The best order of 8 unequal ions in a linear harmonic trap

8 classical particles move on the x axis: 4 of kind A (charge q = 1, trap energy 2x²), 1 of kind B (charge q = 4, trap energy 0.5x²) and 3 of kind C (charge q = 4, trap energy x²). A pair at distance r adds qq′/r. Find the order in the ground state, and enclose its energy E₀.

Bounds, including the cost of other orders, are rounded outwards (lower ones down, upper ones up), and the closest rival's energy down and its slack up. Percentages come from the printed bounds.

Clusters first. Write each trap energy as kx²/2. The k total 23, so Lagrange's identity bounds the trap energy below by Σ_pairs kk′r²/46, and each pair can be minimized alone.
pair | number | energy | best r | minimum
AA | 6 | (8/23)r² + 1/r | 1.129 | 1.32909
AB | 4 | (2/23)r² + 4/r | 2.844 | 2.10980
AC | 12 | (4/23)r² + 4/r | 2.257 | 2.65819
BC | 3 | (1/23)r² + 16/r | 5.688 | 4.21961
CC | 3 | (2/23)r² + 16/r | 4.514 | 5.31637
So E₀ ≥ 76.91. The sum of a triple's three such pair energies has the minimum (certified as below) AAA 4.449 (×4), AAB 5.696 (×6), AAC 6.915 (×18), BAC 9.013 (×12), CAC 10.633 (×12), BCC 14.818 (×3), CCC 17.795 (×1). Each pair lies in 6 triples, and dividing the total by 6 gives E₀ ≥ 79.07. The 70 clusters of 4, divided by 15, give 82.52. The 56 clusters of 5, divided by 20, give 86.25.

In a fixed order each pair energy is convex in x′ − x, so it lies above its tangent at trial positions, a constant force qq′/r². The particles then decouple. With G the net force on one from the others, minimizing kx²/2 − Gx gives E ≥ E_trial − Σ (kx − G)²/(2k) for that whole order. Take BCAAAACC at −4.44, −2.07, −0.84, −0.34, 0.13, 0.62, 1.69, 3.49. For each later particle, a row gives the distance, the pair energy and the force on that particle.
B₁ | 2.37, 6.7511, 2.8485 | 3.6, 1.1111, 0.3086 | 4.1, 0.9756, 0.238 | 4.57, 0.8753, 0.1915 | 5.06, 0.7905, 0.1562 | 6.13, 2.6101, 0.4258 | 7.93, 2.0177, 0.2544
C₂ | 1.23, 3.252, 2.6439 | 1.73, 2.3121, 1.3365 | 2.2, 1.8182, 0.8264 | 2.69, 1.487, 0.5528 | 3.76, 4.2553, 1.1317 | 5.56, 2.8777, 0.5176
A₃ | 0.5, 2, 4 | 0.97, 1.0309, 1.0628 | 1.46, 0.6849, 0.4691 | 2.53, 1.581, 0.6249 | 4.33, 0.9238, 0.2133
A₄ | 0.47, 2.1277, 4.5269 | 0.96, 1.0417, 1.0851 | 2.03, 1.9704, 0.9707 | 3.83, 1.0444, 0.2727
A₅ | 0.49, 2.0408, 4.1649 | 1.56, 2.5641, 1.6437 | 3.36, 1.1905, 0.3543
A₆ | 1.07, 3.7383, 3.4938 | 2.87, 1.3937, 0.4856
C₇ | 1.8, 8.8889, 4.9383
particle | G | kx | slack
B₁ | −4.423 | −4.44 | 0.00014
C₂ | −4.1604 | −4.14 | 0.00010
A₃ | −3.4176 | −3.36 | 0.00041
A₄ | −1.2809 | −1.36 | 0.00078
A₅ | 0.4447 | 0.52 | 0.00071
A₆ | 2.4487 | 2.48 | 0.00012
C₇ | 3.3523 | 3.38 | 0.00019
C₈ | 7.0362 | 6.98 | 0.00079
The rows' pair energies sum to 15.1314 + 16.0023 + 6.2206 + 6.1842 + 5.7954 + 5.132 + 8.8889, and the trap adds 31.6229. The minimum for BCAAAACC is therefore in [94.9744, 94.9778].

trial for BCAAAACC | lower | upper | gap/E₀
equal spacing 1.1 from −4.05, matched to the equilibrium | −74 | 117 | 201%
equilibrium rounded to 0.1 | 93.7 | 95.1 | 1.5%
equilibrium rounded to 0.01 | 94.9744 | 94.9778 | 0.0036%
equilibrium rounded to 0.001 | 94.977201 | 94.977273 | 7.6×10⁻⁵%
Measured from the final upper bound, the cluster bounds leave 19%, 17%, 13% and 9.2%.

The closest rival, BCCAAAAC, taken at −5, −2.7, −1.2, −0.3, 0.2, 0.7, 1.2, 2.7, has the unbalanced forces 0.041, −1.014, 0.786, 1.125, 0.224, −1.223, −0.072, 0.333, so it can't go below its energy less its slack, 99.172 − 0.793 = 98.379. Certifying all 140 orders (up to reflection) at their equilibria, in interval arithmetic, took 0.3 s. The table has the lowest 14 and the highest two.
rank | order | spacings | E, at least
1 | BCAAAACC | 2.36, 1.23, 0.50, 0.47, 0.49, 1.07, 1.81 | 94.977265
2 | BCCAAAAC | 2.27, 1.58, 0.91, 0.47, 0.46, 0.51, 1.56 | 99.08
3 | BCAAACAC | 2.35, 1.24, 0.50, 0.47, 0.84, 0.76, 1.56 | 100.22
4 | CBAAAACC | 1.73, 1.19, 0.50, 0.46, 0.49, 1.08, 1.80 | 101.04
5 | BACAAACC | 2.20, 0.75, 0.88, 0.47, 0.49, 1.09, 1.79 | 101.96
6 | BCACAAAC | 2.31, 1.27, 0.78, 0.77, 0.46, 0.50, 1.56 | 101.99
7 | BCAACAAC | 2.34, 1.25, 0.50, 0.77, 0.73, 0.50, 1.56 | 102.30
8 | BAAAACCC | 2.20, 0.52, 0.46, 0.46, 0.84, 1.45, 1.72 | 104.19
9 | BAACAACC | 2.21, 0.51, 0.72, 0.78, 0.49, 1.10, 1.78 | 105.12
10 | BAAACACC | 2.21, 0.51, 0.46, 0.74, 0.78, 1.12, 1.75 | 105.83
11 | CAAAACBC | 1.56, 0.51, 0.46, 0.46, 0.89, 1.58, 1.63 | 106.03
12 | CACAAABC | 1.57, 0.75, 0.84, 0.47, 0.49, 1.21, 1.72 | 106.48
13 | BACAACAC | 2.20, 0.73, 0.89, 0.48, 0.85, 0.74, 1.56 | 107.77
14 | CABAAACC | 1.55, 0.73, 0.86, 0.47, 0.48, 1.09, 1.79 | 107.99
139 | AABCCCAA | 0.43, 0.57, 1.11, 1.13, 1.10, 0.59, 0.44 | 160.85
140 | AACBCCAA | 0.44, 0.58, 1.07, 1.12, 1.09, 0.58, 0.44 | 162.12
The first equilibrium's energy is at most 94.977266. So 94.977265 ≤ E₀ ≤ 94.977266, and the ground state is BCAAAACC. Any inequivalent order costs at least 4.1 more, about 4.3% of E₀.